Driven two-photon Jaynes–Cummings model: which of two sectors lies lower

A doublet (σz = ±1, σ₊ = σ₋† = |↑⟩⟨↓|) couples to an untruncated oscillator a. In units of a's quantum,
H = a†a + σz + 0.25(a²σ₊ + a†²σ₋) + 0.5(σ₊ + σ₋).
E₁ is the lowest energy among the states that H connects to |0,↓⟩ (no quanta), and E₂ the same for |1,↓⟩. Enclose E₂ − E₁.

Bounds are rounded outwards (lower ones down, upper ones up), and pivots are rounded down. Gaps come from the printed numbers.

First sector. a²σ₊ annihilates |0,↓⟩, and σ₊ and a†²σ₋ alternately generate |0,↓⟩, |0,↑⟩, |2,↓⟩, |2,↑⟩, |4,↓⟩, …. In this chain d(n) = ⟨n|H|n⟩ and β(n) = ⟨n−1|H|n⟩², counting sites from 0.
|2j,↓⟩: d(2j) = 2j − 1, β(2j) = 0.0625(2j)(2j−1).
|2j,↑⟩: d(2j+1) = 2j + 1, β(2j+1) = 0.25.
Thus d = −1, 1, 1, 3, 3, 5, 5, 7, … and β = 0, 0.25, 0.125, 0.25, 0.75, 0.25, 1.875, 0.25, ….

Second sector. a²σ₊ annihilates |1,↓⟩, and σ₊ and a†²σ₋ alternately generate |1,↓⟩, |1,↑⟩, |3,↓⟩, |3,↑⟩, |5,↓⟩, ….
|2j+1,↓⟩: d(2j) = (2j+1) − 1 = 2j, β(2j) = 0.0625(2j+1)(2j).
|2j+1,↑⟩: d(2j+1) = (2j+1) + 1 = 2j + 2, β(2j+1) = 0.25.
Thus d = 0, 2, 2, 4, 4, 6, 6, 8, … and β = 0, 0.25, 0.375, 0.25, 1.25, 0.25, 2.625, 0.25, ….

In the first sector, ψ = (20, −5, 1) has Σψ² = 426 and Σdψ² = −400 + 25 + 1 = −374, and the links subtract 2(100√0.25 + 5√0.125) ≥ 103.53, so ⟨H⟩ ≤ (−374 − 103.53)/426 ≤ −1.12. For any weight q > 0, a link can lower the energy by at most qψ(n)² + (β/q)ψ(n−1)², by a completed square. So H ≥ diag R, with R(n) = d(n) − q(n) − β(n+1)/q(n+1) and q(0) = 0. In the second sector, q(2j) = 0.625(2j+1) and q(2j+1) = 2.5 give, for n ≥ 1,
R(2j) = 2j − 0.625(2j+1) − 0.1 = 0.75j − 0.725,
R(2j+1) = 2j + 2 − 2.5 − 0.1(2j+2) = 1.8j − 0.7.
Beyond site 3, R(n) ≥ R(4) = 0.775 ≥ x = −0.13, so there the pivots of H − x, eliminated inwards by p(n) = d(n) − x − β(n+1)/p(n+1), are at least q(n). From q(4) = 3.125, rounding down:
p(3): 4.13 − 1.25/3.125 → 3.73
p(2): 2.13 − 0.25/3.73 → 2.062
p(1): 2.13 − 0.375/2.062 → 1.948
p(0): 0.13 − 0.25/1.948 → 0.001
All are positive, so E₂ ≥ −0.13 > −1.12 ≥ E₁.

Conversely, for E₂, ψ = (50, −13, 4) has Σψ² = 2685 and Σdψ² = 338 + 32 = 370, and the links subtract 2(650√0.25 + 52√0.375) ≥ 713.6, so ⟨H⟩ ≤ (370 − 713.6)/2685 ≤ −0.127. For E₁, q(2j) = 0.625(2j) and q(2j+1) = 2.5 give
R(2j) = 2j − 1 − 0.625(2j) − 0.1 = 0.75j − 1.1,
R(2j+1) = 2j + 1 − 2.5 − 0.1(2j+1) = 1.8j − 1.6.
Beyond site 3, R(n) ≥ R(4) = 0.4 ≥ x = −1.123, and from q(4) = 2.5:
p(3): 4.123 − 0.75/2.5 → 3.823
p(2): 2.123 − 0.25/3.823 → 2.057
p(1): 2.123 − 0.125/2.057 → 2.062
p(0): 0.123 − 0.25/2.062 → 0.001
Hence 0.99 ≤ E₂ − E₁ ≤ −0.127 + 1.123 = 0.996.

With more digits, and the two gaps' sum relative to the splitting of about 0.993:
last site kept | E₁ | E₂ | both gaps/splitting | decided | time
1 | [−1.1236, −1.1180] | [−0.130, −0.118] | 0.018 | yes | 5 ms
2 | [−1.12139, −1.12122] | [−0.12862, −0.12808] | 7.2e-4 | yes | 5 ms
3 | [−1.1213282, −1.1213203] | [−0.128435, −0.128399] | 4.4e-5 | yes | 6 ms
So 0.992885 ≤ E₂ − E₁ ≤ 0.992930 from the last row, against 1 without the coupling. The last row's upper states have ⟨a†a⟩ ≈ 0.00332 and ⟨σz⟩ ≈ −0.889, against ⟨a†a⟩ ≈ 1.01 and ⟨σz⟩ ≈ −0.877 (uncertified).

With the couplings scaled by λ:
λ | E₂ − E₁
0.25 | [0.999, 1.000]
0.5 | [0.999, 1.000]
0.75 | [0.997, 0.998]
1 | [0.992, 0.993]
1.25 | [0.983, 0.984]
1.5 | [0.968, 0.969]
2 | [0.914, 0.915]